Handy–Bessis bounds for a superconducting island with Josephson energy 15 cos 2φ + 3 sin 2φ + 2 sin 3φ

A superconducting island has H = 4n² + V in units of its charging energy e²/2C, with V = 15 cos 2φ + 3 sin 2φ + 2 sin 3φ. The phase φ has period 2π, and n = −i d/dφ counts Cooper pairs, with no cut-off. V has a local minimum of −17.2 at φ ≈ 1.65; a local minimum of −13.4 at φ ≈ −1.43; a local maximum of 15.0 at φ = π; a local maximum of 16.1 at φ ≈ 0.183. Bound the lowest level, E₀.

Bounds, including derived ones, are rounded outwards (lower ones down, upper ones up). Widths come from the printed numbers.

The lowest state has no node, so cₜ = ∫ψ cos tφ dφ and sₜ = ∫ψ sin tφ dφ are the moments of a positive measure. For a test function h, (H − E)h = R with
  R = −4h″ + (15 cos 2φ + 3 sin 2φ + 2 sin 3φ − E)h.
At E = E₀, ∫Rψ dφ = 0. Taking h = cos tφ and sin tφ gives
  7.5cₜ₊₂ + [4t² − E]cₜ + 7.5cₜ₋₂ + sₜ₊₃ + 1.5sₜ₊₂ − 1.5sₜ₋₂ − sₜ₋₃ = 0
  −cₜ₊₃ − 1.5cₜ₊₂ + 1.5cₜ₋₂ + cₜ₋₃ + 7.5sₜ₊₂ + [4t² − E]sₜ + 7.5sₜ₋₂ = 0
With c₀ = 1, in terms of E, c₁, s₁, c₂, s₂ and c₃,
  s₃ = 0.5E − 7.5c₂ − 1.5s₂
  c₄ = 3.75E + 1.5c₁ − 3.5s₁ − Es₁ − 55.25c₂ − 11.25s₂ − 1.5c₃
  s₄ = −0.75E − 11.5c₁ + Ec₁ − 1.5s₁ + 11.25c₂ + 1.25s₂ − 7.5c₃
  c₅ = 1.5 − 11.25E − 87.5c₁ + 7.5Ec₁ − 6s₁ + 1.5Es₁ + 167.25c₂ + 42.25s₂ − Es₂ − 54c₃
  s₅ = −7.5 − 27E + 6c₁ − 1.5Ec₁ + 27.5s₁ + 7.5Es₁ + 381.5c₂ + Ec₂ + 82.5s₂ + 22.5c₃

Their Toeplitz matrix must be positive. Where that fails, some h has R > 0, which the integral above forbids at E₀. At E = −10,
  h = 3820 − 1000 sin φ − 2000 cos 2φ − cos 3φ − 300 sin 3φ
  h″ = 1000 sin φ + 8000 cos 2φ + 9 cos 3φ + 2700 sin 3φ
  R = 22900 − 1957.5 cos φ − 10748.5 sin φ + 4300 cos 2φ + 11460 sin 2φ + 1454 cos 3φ − 13660 sin 3φ − 14000 cos 4φ − 3000 sin 4φ + 442.5 cos 5φ − 4251.5 sin 5φ + 300 cos 6φ − sin 6φ
R is positive, with minimum 450 at φ ≈ 2.84. As h > 0 too, the local energy E + R/h exceeds E, and E₀ > −10 (Barta).
The table has the best bounds found as more moments are used, each with an exactly checked h. Diagonalization guides the search for E. The interval's width is relative to the first excitation energy, E₁ − E₀ ≈ 1.51.

moments up to | matrix size | E₀ | width | seconds
harmonic 4 | 5 | [−16.09, 15.29] | 21 | 0.04
harmonic 6 | 7 | [−9.40, −0.36] | 6.0 | 0.04
harmonic 8 | 9 | [−6.63, −5.60] | 0.68 | 0.07
harmonic 10 | 11 | [−6.192, −6.122] | 0.046 | 0.1
harmonic 12 | 13 | [−6.1592, −6.1560] | 0.0021 | 0.1
harmonic 14 | 15 | [−6.157606, −6.157505] | 6.7×10⁻⁵ | 0.2
harmonic 16 | 17 | [−6.1575569, −6.1575544] | 1.7×10⁻⁶ | 0.3
harmonic 20 | 21 | [−6.15755570, −6.15755568] | 1.3×10⁻⁸ | 0.6

E₀ is concave in the coefficient of sin 3φ in V, with slope ⟨sin 3φ⟩. The same method gives E₀ ≥ −6.0485275 at 1.7 and E₀ ≥ −6.2701237 at 2.3. The chords to E₀ ≤ −6.15755568 at 2 put ⟨sin 3φ⟩ in [−0.376, −0.363], and diagonalization gives −0.370.

Perturbation theory about the free island multiplies its lowest state by 1 + h₁ + h₂ + …, with
  h₁ = (−135 cos 2φ − 27 sin 2φ − 8 sin 3φ)/144
  h₂ = (140400 cos φ + 702000 sin φ + 218700 cos 4φ + 91125 sin 4φ − 5616 cos 5φ + 28080 sin 5φ − 800 cos 6φ)/2073600
Its energy term vanishes at order 3. Its partial sums, of the terms as rounded, compare with the best bounds on E₀ as follows.

order | energy term | sum | (sum − nearer bound)/(E₁ − E₀)
0 and 1 | 0 | 0 | 4.1
2 | −1061/144 ≈ −7.37 | −7.37 | −0.80
4 | ≈ 2.71 | −4.66 | 0.99
5 | ≈ −0.41 | −5.07 | 0.72
6 | ≈ −2.84 | −7.91 | −1.2

Let E* be the lowest level for V = 15 cos 2φ + 3 sin 2φ + sin 3φ. With test functions h,
  R = −4h″ + (15 cos 2φ + 3 sin 2φ + sin 3φ − E)h
  7.5cₜ₊₂ + [4t² − E]cₜ + 7.5cₜ₋₂ + 0.5sₜ₊₃ + 1.5sₜ₊₂ − 1.5sₜ₋₂ − 0.5sₜ₋₃ = 0
  −0.5cₜ₊₃ − 1.5cₜ₊₂ + 1.5cₜ₋₂ + 0.5cₜ₋₃ + 7.5sₜ₊₂ + [4t² − E]sₜ + 7.5sₜ₋₂ = 0
  s₃ = E − 15c₂ − 3s₂
  c₄ = 15E + 3c₁ − 7s₁ − 2Es₁ − 224c₂ − 45s₂ − 3c₃
  s₄ = −3E − 23c₁ + 2Ec₁ − 3s₁ + 45c₂ + 8s₂ − 15c₃
At E = −10,
  h = 5500 − 3000 sin φ − 3000 cos 2φ − cos 3φ
  h″ = 3000 sin φ + 12000 cos 2φ + 9 cos 3φ
  R = 32500 − 4507.5 cos φ − 20998.5 sin φ + 3000 cos 2φ + 16500 sin 2φ + 4454 cos 3φ − 17000 sin 3φ − 21000 cos 4φ − 4500 sin 4φ − 7.5 cos 5φ − 1501.5 sin 5φ − 0.5 sin 6φ
R is positive, with minimum 890 at φ ≈ 1.70. Also h > 0, so E* > −10.
Moments up to harmonic 20 put E* in [−5.81516977, −5.81516976], and E* − E₀ in [0.34238591, 0.34238594].